CH₃ torsion in 2-methylcyclopenta-1,3-diene: the A–E splitting

The CH₃ group of 2-methylcyclopenta-1,3-diene (SMILES CC1=CCC=C1) turns about its C–C bond. In cm⁻¹, on 2π-periodic functions,

H = −5.56 d²/dφ² + V, V = 537(1 − cos 3φ)/2 − 10(1 − cos 6φ)/2.

V was fitted to MP2/def2-TZVP energies along a relaxed scan, and F = 5.56 comes from the reduced moment of inertia; the rounded numbers define H.

H mixes the waves exp(imφ) only within a class of m modulo 3. Let E_A and E_E be the lowest levels for m ≡ 0 and m ≡ 1, and bound δ = E_E − E_A. All claims are about this model, not about experiment.

Bounds, including derived ones, are rounded outwards (lower ones down, upper ones up). Widths, ratios and the difference of two Ritz values come from the printed numbers.

With c = cos 3φ, V = 258.5 − 268.5c + 10c² ≥ 0. The positive function exp(bc) has local energy Hψ/ψ = V + 50.04(bc − b²(1 − c²)). At b = 1.46 that is 151.8347 − 195.4416c + 116.6653c², least at c = 0.838, so by Barta's inequality both levels are at least 69.98.

In plane waves the diagonal is 5.56m² + 263.5, and m is coupled to m ± 3 by −134.25 and to m ± 6 by 2.5. For E_E keep the 5 waves m = −5, −2, 1, 4, 7, whose diagonal entries are 402.5, 285.74, 269.06, 352.46, 535.94. The lowest eigenvector of this block is about (0.237, 0.584, 0.671, 0.376, 0.107), and gives E_E ≤ 78.48.

Since V ≥ 0 and E_E ≤ 78.5, on the omitted waves H − E_E is at least the diagonal matrix 5.56m² − 78.5, which is 277.34 at m = −8, 477.5 at m = 10, 594.26 at m = −11 and 861.14 at m = 13, and larger beyond. Eliminating them (a Schur complement) therefore takes at most Σₘ H_am H_mb/(5.56m² − 78.5) from the block, as a matrix in a and b. The corners lose 134.25²/277.34 + 2.5²/594.26 = 64.996 at m = −5 and 134.25²/477.5 + 2.5²/861.14 = 37.752 at m = 7; the off-diagonal entries beside them lose −1.21 and −0.703, and the diagonal loses 0.0225 at m = −2 and 0.0131 at m = 4. With 73.95 subtracted from its diagonal, the lowered block has the positive pivots 263.6, 144.6, 72.79, 39.25, 0.035. So E_E ≥ 73.95.

Keeping more waves of least |m| in each class gives:

waves | E_A | E_E | δ | width/final δ | time
1 | ≤ 263.5 | ≤ 269.1 | no bound | – | 1 ms
3 | [5, 99] | [−229, 102] | [−328, 97] | 140000 | 10 ms
5 | [75.13, 77.76] | [73.95, 78.48] | [−3.9, 3.4] | 2500 | 10 ms
7 | [76.249, 76.302] | [76.23, 76.35] | [−0.08, 0.11] | 65 | 30 ms
9 | [76.26382, 76.26428] | [76.2665, 76.2679] | [0.0022, 0.0041] | 0.65 | 40 ms
11 | [76.2639082, 76.2639098] | [76.2668438, 76.2668497] | [0.0029340, 0.0029415] | 0.0026 | 60 ms
13 | [76.263908428, 76.263908431] | [76.266844679, 76.266844691] | [0.002936248, 0.002936263] | 5.1×10⁻⁶ | 80 ms

With 1 wave the omitted floor, 50.04 at |m| = 3, is not above the rounded upper bound 263.5, so E_A has no Schur bound. Barta's bound misses E_A by 6.3, or 2100 times δ, and the Schur bound overtakes it with 5 waves. The two levels' brackets separate with 9 waves. The difference of two Ritz values is no bound: with 7 waves it is 0.048. For 2-methylcyclopenta-1,3-diene the splitting is 88.026 to 88.027 MHz, 0.000528 of the free rotor's value 5.56 cm⁻¹.

Changing one thing at a time:

change | waves | E_A | δ | lower end/0.002936248
CD₃ (F = 2.92) | 17 | [55.817, 55.818] | [1.863×10⁻⁵, 1.864×10⁻⁵] | 0.00634
CT₃ (F = 2.04) | 19 | [46.845, 46.846] | [5.143×10⁻⁷, 5.144×10⁻⁷] | 0.000175
cos 6φ term dropped | 13 | [78.697, 78.698] | [0.00269214, 0.00269223] | 0.917
coefficient 537 lowered to 460 | 13 | [69.997, 69.998] | [0.006904, 0.006905] | 2.35
coefficient 537 raised to 620 | 13 | [82.514, 82.515] | [0.001236, 0.001237] | 0.421

Without the term in cos 6φ H is Mathieu's operator with q = 537/50.04 ≈ 10.7314. The deep-well formula 300.24·√(2/π)·q^(3/4)·exp(−4√q) gives 0.002895, which is 1.08 times the certified 0.00269214.

Gaps and ratios use the printed bounds unless stated. Intermediate decimals and uncertified values are each rounded from full precision. The final splitting is the row with 13 waves.